Testing a trial state with one node for a Morse-like well

(a) A particle on the line has H = −d²/dx² + V with V = (1/4)e^(−4x) − 4e^(−x) (ħ²/2m = 1). E₀ < E₁ < … are its levels. Put y = e^(−x) > 0, so that y′ = −y and V = y⁴/4 − 4y. The state ψ = (y − 1)φ with φ = y² e^(−2y) has as many nodes as the eigenfunction of E₁, and mean energy C. Prove or refute the claim E₁ ≤ C.
(b) As in (a), with V = (1/4)e^(−4x) − 10e^(−x) (which becomes y⁴/4 − 10y), ψ = (y − 5/3)φ and φ = y⁵ e^(−3y).

Bounds are rounded outwards (lower ones down, upper ones up), and C is rounded towards E₁. Gaps and percentages come from the rounded numbers as printed.

(a) The variational principle covers the trial state only if it is orthogonal to the exact lowest state. Here ψ′/φ = 2y² − 5y + 2. Averaging over the normalized φ², ⟨yⁿ⁺¹⟩/⟨yⁿ⟩ = (n + 4)/4, so ⟨y⟩ = 1, ⟨y²⟩ = 5/4, ⟨y³⟩ = 15/8, ⟨y⁴⟩ = 105/32, ⟨y⁵⟩ = 105/16 and ⟨y⁶⟩ = 945/64. Then
  norm = ⟨y² − 2y + 1⟩ = 5/4 − 2 + 1 = 1/4
  kinetic = ⟨4y⁴ − 20y³ + 33y² − 20y + 4⟩ = 105/8 − 75/2 + 165/4 − 20 + 4 = 7/8
  potential = ⟨y⁶/4 − y⁵/2 + y⁴/4 − 4y³ + 8y² − 4y⟩ = 945/256 − 105/32 + 105/128 − 15/2 + 10 − 4 = −69/256
so C = (7/8 − 69/256)/(1/4) = 155/64 > 2.42.

Let ξ = P exp(−∫W dx) have one node. States that vanish at ξ's node form a subspace of codimension one, on which Barta's argument works on each side, so E₁ ≥ inf U with U = Hξ/ξ = V + W′ − W² + (2WP′ − P″)/P. W is chosen to cancel the pole, and primes mean d/dx. Take P = y − 4/5 and W = 7/10 − 3y/2. Then
  2WP′ − P″ = 3y² − 12y/5 = 3y(y − 4/5)
  V + W′ − W² = y⁴/4 − 9y²/4 − 2y/5 − 49/100
  U = y⁴/4 − 9y²/4 + 13y/5 − 49/100
  U + 49/100 = y⁴/4 − 9y²/4 + 13y/5 = y(y − 7/4)²(y/4 + 41/64) + (15/64)y(y − 33/20)² ≥ 0
so E₁ ≥ −49/100 = −0.49.

A second Ritz value is always an upper bound. Take φ = y^(1/3) e^(−5y/3) and the orthogonal χ = (y − 1/5)φ. Matrix elements are taken as (g, Hh) = ∫(g′h′ + Vgh). Averaging over the normalized φ², ⟨yⁿ⁺¹⟩/⟨yⁿ⟩ = (3n + 2)/10, so ⟨y⟩ = 1/5, ⟨y²⟩ = 1/10, ⟨y³⟩ = 2/25, ⟨y⁴⟩ = 11/125, ⟨y⁵⟩ = 77/625 and ⟨y⁶⟩ = 1309/6250. Then
  (φ, Hφ) = ⟨y⁴/4 + 25y²/9 − 46y/9 + 1/9⟩ = 11/500 + 5/18 − 46/45 + 1/9 = −917/1500
  (φ, Hχ) = ⟨y⁵/4 − y⁴/20 + 25y³/9 − 22y²/3 + 22y/15 − 1/45⟩ = 77/2500 − 11/2500 + 2/9 − 11/15 + 22/75 − 1/45 = −267/1250
  (χ, Hχ) = ⟨y⁶/4 − y⁵/10 + 2509y⁴/900 − 86y³/9 + 23y²/5 − 86y/225 + 1/225⟩ = 1309/25000 − 77/6250 + 27599/112500 − 172/225 + 23/50 − 86/1125 + 1/225 = −2277/25000
  ‖χ‖² = ⟨y² − 2y/5 + 1/25⟩ = 1/10 − 2/25 + 1/25 = 3/50
The Ritz values solve (E + 917/1500)(E + 759/500) = 23763/31250, so E₀ ≤ −1597/1500 − √((34/75)² + 23763/31250) < −2.04 and E₁ ≤ −1597/1500 + √((34/75)² + 23763/31250) < −0.08. That is less than C, so the claim is true here.

So −0.49 ≤ E₁ ≤ −0.08, a gap of 19% of the spacing E₁ − E₀ (2.12). Numerically (uncertified) E₁ ≈ −0.113. On the same scale the lower bound misses it by 18%, and the upper by 1.6%.

(b) Here ψ′/φ = 3y² − 11y + 25/3. Averaging over the normalized φ², ⟨yⁿ⁺¹⟩/⟨yⁿ⟩ = (n + 10)/6, so ⟨y⟩ = 5/3, ⟨y²⟩ = 55/18, ⟨y³⟩ = 55/9, ⟨y⁴⟩ = 715/54, ⟨y⁵⟩ = 5005/162 and ⟨y⁶⟩ = 25025/324. Then
  norm = ⟨y² − 10y/3 + 25/9⟩ = 55/18 − 50/9 + 25/9 = 5/18
  kinetic = ⟨9y⁴ − 66y³ + 171y² − 550y/3 + 625/9⟩ = 715/6 − 1210/3 + 1045/2 − 2750/9 + 625/9 = 20/9
  potential = ⟨y⁶/4 − 5y⁵/6 + 25y⁴/36 − 10y³ + 100y²/3 − 250y/9⟩ = 25025/1296 − 25025/972 + 17875/1944 − 550/9 + 2750/27 − 1250/27 = −3625/1296
so C = (20/9 − 3625/1296)/(5/18) = −149/72 > −2.07.

The Morse potential V₀ = 4y² − 16y has levels eₙ = −(7/2 − n)² for n < 7/2, and a continuum from 0. Since
  V − V₀ + 3/8 = y⁴/4 − 4y² + 6y + 3/8 = y(y − 7/3)²(y/4 + 7/6) + (1/12)(y − 19/9)² + 7/1944 ≥ 0
min–max gives E₁ ≥ −25/4 − 3/8 = −53/8.

Take φ = y³ e^(−5y/2) and the orthogonal χ = (y − 6/5)φ. Averaging over the normalized φ², ⟨yⁿ⁺¹⟩/⟨yⁿ⟩ = (n + 6)/5, so ⟨y⟩ = 6/5, ⟨y²⟩ = 42/25, ⟨y³⟩ = 336/125, ⟨y⁴⟩ = 3024/625, ⟨y⁵⟩ = 6048/625 and ⟨y⁶⟩ = 66528/3125. Then
  (φ, Hφ) = ⟨y⁴/4 + 25y²/4 − 25y + 9⟩ = 756/625 + 21/2 − 30 + 9 = −11613/1250
  (φ, Hχ) = ⟨y⁵/4 − 3y⁴/10 + 25y³/4 − 35y² + 42y − 54/5⟩ = 1512/625 − 4536/3125 + 84/5 − 294/5 + 252/5 − 54/5 = −4476/3125
  (χ, Hχ) = ⟨y⁶/4 − 3y⁵/5 + 661y⁴/100 − 45y³ + 91y² − 324y/5 + 324/25⟩ = 16632/3125 − 18144/3125 + 499716/15625 − 3024/25 + 3822/25 − 1944/25 + 324/25 = −21594/15625
  ‖χ‖² = ⟨y² − 12y/5 + 36/25⟩ = 42/25 − 72/25 + 36/25 = 6/25
The Ritz values solve (E + 11613/1250)(E + 3599/625) = 3339096/390625, so E₀ ≤ −18811/2500 − √((883/500)² + 3339096/390625) < −10.94 and E₁ ≤ −18811/2500 + √((883/500)² + 3339096/390625) < −4.10. That is less than C, so the claim is true here.

So −6.63 ≤ E₁ ≤ −4.10, a gap of 37% of the spacing E₁ − E₀ (6.83). Numerically (uncertified) E₁ ≈ −4.224. On the same scale the lower bound misses it by 35%, and the upper by 1.8%.